A sum of squares for free fermions on an open chain of eight sites

The c are fermion operators, and n = c†c. There are N particles. Enclose the lowest eigenvalue E₀ of
  (a) H = n₂ + n₃ + n₆ + n₇ − (c†₁c₂ + c†₂c₃ + c†₃c₄ + 2c†₄c₅ + c†₅c₆ + c†₆c₇ + c†₇c₈ + h.c.); N = 4
  (b) H = −n₂ − n₃ − n₆ − n₇ − (c†₁c₂ + 3c†₂c₃ + c†₃c₄ + c†₄c₅ + c†₅c₆ + 3c†₆c₇ + c†₇c₈ + h.c.); N = 4

Bounds are rounded outwards (lower ones down, upper ones up). Unless stated otherwise, percentages come from the rounded numbers as printed.

(a) The aim is to write the energy as a constant plus squares A†A, whose means cannot be negative. H is unchanged by complex conjugation and the site permutation (1 8)(2 7)(3 6)(4 5). Average the ground state over the group that these generate, and write ≃ between operators that then have equal means. Then H ≃ 2n₂ + 2n₃ − 4c†₁c₂ − 4c†₂c₃ − 4c†₃c₄ − 4c†₄c₅. Take
  A₁ = c₂ − 3c₃ + 3c₄ − 2c₅
    A₁†A₁ = n₂ + 9n₃ + 9n₄ + 4n₅ − (3c†₂c₃ − 3c†₂c₄ + 2c†₂c₅ + 9c†₃c₄ − 6c†₃c₅ + 6c†₄c₅ + h.c.) ≃ n₂ + 9n₃ + 13n₄ − 6c†₂c₃ + 6c†₂c₄ − 4c†₂c₅ − 18c†₃c₄ + 12c†₃c₅ − 12c†₄c₅
  A₂ = 2c₄ − 5c₆ + 9c₇ − 5c₈
    A₂†A₂ = 4n₄ + 25n₆ + 81n₇ + 25n₈ − (10c†₄c₆ − 18c†₄c₇ + 10c†₄c₈ + 45c†₆c₇ − 25c†₆c₈ + 45c†₇c₈ + h.c.) ≃ 25n₁ + 81n₂ + 25n₃ + 4n₄ − 90c†₁c₂ + 50c†₁c₃ − 20c†₁c₅ − 90c†₂c₃ + 36c†₂c₅ − 20c†₃c₅
  A₃ = c†₄ − 2c†₆ − 4c†₇ − 6c†₈
    A₃†A₃ = 57 − n₄ − 4n₆ − 16n₇ − 36n₈ + (2c†₄c₆ + 4c†₄c₇ + 6c†₄c₈ − 8c†₆c₇ − 12c†₆c₈ − 24c†₇c₈ + h.c.) ≃ 57 − 36n₁ − 16n₂ − 4n₃ − n₄ − 48c†₁c₂ − 24c†₁c₃ + 12c†₁c₅ − 16c†₂c₃ + 8c†₂c₅ + 4c†₃c₅
  A₄ = 3c†₄ + 4c†₅ + 2c†₆ + c†₇
    A₄†A₄ = 30 − 9n₄ − 16n₅ − 4n₆ − n₇ − (12c†₄c₅ + 6c†₄c₆ + 3c†₄c₇ + 8c†₅c₆ + 4c†₅c₇ + 2c†₆c₇ + h.c.) ≃ 30 − n₂ − 4n₃ − 25n₄ − 4c†₂c₃ − 8c†₂c₄ − 6c†₂c₅ − 16c†₃c₄ − 12c†₃c₅ − 24c†₄c₅
  (Σn − 4) ≃ −4 + 2n₁ + 2n₂ + 2n₃ + 2n₄, whose mean is 0
Let W = 6A₁†A₁ + A₂†A₂ + 2A₃†A₃ + 5A₄†A₄ + 23(Σn − 4), and compare it with the energy term by term:
operator | coefficient in W | in 48H
c†₁c₂ | −90 + 2·(−48) = −186 | −192
c†₂c₃ | 6·(−6) − 90 + 2·(−16) + 5·(−4) = −178 | −192
c†₃c₄ | 6·(−18) + 5·(−16) = −188 | −192
c†₄c₅ | 6·(−12) + 5·(−24) = −192 | −192
n₂ | 6 + 81 + 2·(−16) + 5·(−1) + 23·2 = 96 | 96
n₃ | 6·9 + 25 + 2·(−4) + 5·(−4) + 23·2 = 97 | 96
c†₂c₄ | 6·6 + 5·(−8) = −4 | 0
c†₂c₅ | 6·(−4) + 36 + 2·8 + 5·(−6) = −2 | 0
c†₃c₅ | 6·12 − 20 + 2·4 + 5·(−12) = 0 | 0
n₄ | 6·13 + 4 + 2·(−1) + 5·(−25) + 23·2 = 1 | 0
c†₁c₅ | −20 + 2·12 = 4 | 0
c†₁c₃ | 50 + 2·(−24) = 2 | 0
n₁ | 25 + 2·(−36) + 23·2 = −1 | 0
1 | 2·57 + 5·30 + 23·(−4) = 172 | 0
So 48H ≃ W − 172 + n₁ − n₃ − n₄ − 6c†₁c₂ − 2c†₁c₃ − 4c†₁c₅ − 14c†₂c₃ + 4c†₂c₄ + 2c†₂c₅ − 4c†₃c₄. As ⟨W⟩ ≥ 0 and products of n's have means in [0, 1] and the other terms in [−½, ½], E₀ ≥ (−172 − 1 − 1 − 3 − 1 − 2 − 7 − 2 − 1 − 2)/48 = −4.

For an upper bound, take the product (unnormalized; a ket lists its sites' occupations, and its own creation operators stand in the order of those sites):
  5|100⟩ + 4|010⟩ + 2|001⟩ on sites 1, 2 and 3, with ⟨c†₁c₂⟩ = 4/9, ⟨c†₂c₃⟩ = 8/45, ⟨n₂⟩ = 16/45, ⟨n₃⟩ = 4/45
  |11100⟩ + 2|11010⟩ + 4|11001⟩ + 3|10110⟩ + 7|10101⟩ + 5|10011⟩ + 3|01110⟩ + 6|01101⟩ + 5|01011⟩ + |00111⟩ on sites 4, 5, 6, 7 and 8, with ⟨c†₄c₅⟩ = 76/175, ⟨c†₅c₆⟩ = 39/175, ⟨c†₆c₇⟩ = 67/175, ⟨c†₇c₈⟩ = 47/175, ⟨n₆⟩ = 3/5, ⟨n₇⟩ = 73/175
The blocks are created one after another. Between two of them, hopping has mean 0, and densities are independent. This gives −2·(4/9) − 2·(8/45) − 4·(76/175) − 2·(39/175) − 2·(67/175) − 2·(47/175) = −298/63 from the hopping and 16/45 + 4/45 + 3/5 + 73/175 = 2302/1575 from the site terms. So ⟨H⟩ = −572/175 ≤ −3.2685.

Hence −4 ≤ E₀ ≤ −3.2685, a gap of 15% of the energy that the trial state gains by hopping (4.730). Numerically (uncertified) E₀ ≈ −3.6895, so the upper bound has 58% of the slack. Of the unrounded lower bound's slack in the ground state, in shares rounded to add up, the squares in turn hold 2%, 5%, 3%, 4%, and the leftover terms 86%.

(b) Average as before. Then H ≃ −2n₂ − 2n₃ − 4c†₁c₂ − 12c†₂c₃ − 4c†₃c₄ − 2c†₄c₅. Take
  A₁ = c₅ − 4c₆ + 4c₇ − 2c₈
    A₁†A₁ = n₅ + 16n₆ + 16n₇ + 4n₈ − (4c†₅c₆ − 4c†₅c₇ + 2c†₅c₈ + 16c†₆c₇ − 8c†₆c₈ + 8c†₇c₈ + h.c.) ≃ 4n₁ + 16n₂ + 16n₃ + n₄ − 16c†₁c₂ + 16c†₁c₃ − 4c†₁c₄ − 32c†₂c₃ + 8c†₂c₄ − 8c†₃c₄
  A₂ = 3c₄ − 4c₅ + 3c₆ − c₈
    A₂†A₂ = 9n₄ + 16n₅ + 9n₆ + n₈ − (12c†₄c₅ − 9c†₄c₆ + 3c†₄c₈ + 12c†₅c₆ − 4c†₅c₈ + 3c†₆c₈ + h.c.) ≃ n₁ + 9n₃ + 25n₄ − 6c†₁c₃ + 8c†₁c₄ − 6c†₁c₅ − 24c†₃c₄ + 18c†₃c₅ − 24c†₄c₅
  A₃ = 3c†₄ + 4c†₅ + 3c†₆ − c†₈
    A₃†A₃ = 35 − 9n₄ − 16n₅ − 9n₆ − n₈ − (12c†₄c₅ + 9c†₄c₆ − 3c†₄c₈ + 12c†₅c₆ − 4c†₅c₈ − 3c†₆c₈ + h.c.) ≃ 35 − n₁ − 9n₃ − 25n₄ + 6c†₁c₃ + 8c†₁c₄ + 6c†₁c₅ − 24c†₃c₄ − 18c†₃c₅ − 24c†₄c₅
  A₄ = c†₅ + 8c†₆ + 8c†₇ + 2c†₈
    A₄†A₄ = 133 − n₅ − 64n₆ − 64n₇ − 4n₈ − (8c†₅c₆ + 8c†₅c₇ + 2c†₅c₈ + 64c†₆c₇ + 16c†₆c₈ + 16c†₇c₈ + h.c.) ≃ 133 − 4n₁ − 64n₂ − 64n₃ − n₄ − 32c†₁c₂ − 32c†₁c₃ − 4c†₁c₄ − 128c†₂c₃ − 16c†₂c₄ − 16c†₃c₄
Let W = 6A₁†A₁ + 2A₂†A₂ + 2A₃†A₃ + 3A₄†A₄:
operator | in W | in 48H
c†₁c₂ | 6·(−16) + 3·(−32) = −192 | −192
c†₂c₃ | 6·(−32) + 3·(−128) = −576 | −576
c†₃c₄ | 6·(−8) + 2·(−24) + 2·(−24) + 3·(−16) = −192 | −192
c†₄c₅ | 2·(−24) + 2·(−24) = −96 | −96
n₂ | 6·16 + 3·(−64) = −96 | −96
n₃ | 6·16 + 2·9 + 2·(−9) + 3·(−64) = −96 | −96
n₄ | 6 + 2·25 + 2·(−25) + 3·(−1) = 3 | 0
c†₂c₄ | 6·8 + 3·(−16) = 0 | 0
c†₁c₄ | 6·(−4) + 2·8 + 2·8 + 3·(−4) = −4 | 0
c†₁c₃ | 6·16 + 2·(−6) + 2·6 + 3·(−32) = 0 | 0
n₁ | 6·4 + 2 + 2·(−1) + 3·(−4) = 12 | 0
c†₃c₅ | 2·18 + 2·(−18) = 0 | 0
c†₁c₅ | 2·(−6) + 2·6 = 0 | 0
1 | 2·35 + 3·133 = 469 | 0
So 48H ≃ W − 469 − 12n₁ − 3n₄ + 4c†₁c₄. Thus E₀ ≥ (−469 − 12 − 3 − 2)/48 = −81/8 = −10.125.

For an upper bound, take the product:
  2|110⟩ + 2|101⟩ + |011⟩ on sites 1, 2 and 3, with ⟨c†₁c₂⟩ = 2/9, ⟨c†₂c₃⟩ = 4/9, ⟨n₂⟩ = ⟨n₃⟩ = 5/9
  |11000⟩ + 5|10100⟩ + 5|10010⟩ + |10001⟩ + 5|01100⟩ + 6|01010⟩ + 2|01001⟩ + 2|00110⟩ + 2|00101⟩ + |00011⟩ on sites 4, 5, 6, 7 and 8, with ⟨c†₄c₅⟩ = ⟨c†₆c₇⟩ = 19/42, ⟨c†₅c₆⟩ = ⟨c†₇c₈⟩ = 1/6, ⟨n₆⟩ = 29/63, ⟨n₇⟩ = 11/21
This gives −2·(2/9) − 6·(4/9) − 8·(19/42) − 4·(1/6) = −466/63 from the hopping and −2·(5/9) − 29/63 − 11/21 = −44/21 from the site terms. So ⟨H⟩ = −598/63 ≤ −9.4920.

Hence −10.125 ≤ E₀ ≤ −9.4920, a gap of 8.6% of the energy that the trial state gains by hopping (7.397). Numerically E₀ ≈ −9.7852, so the lower bound has 54% of the slack. The squares hold 1%, 24%, 14%, 4%, and the leftover terms 57%.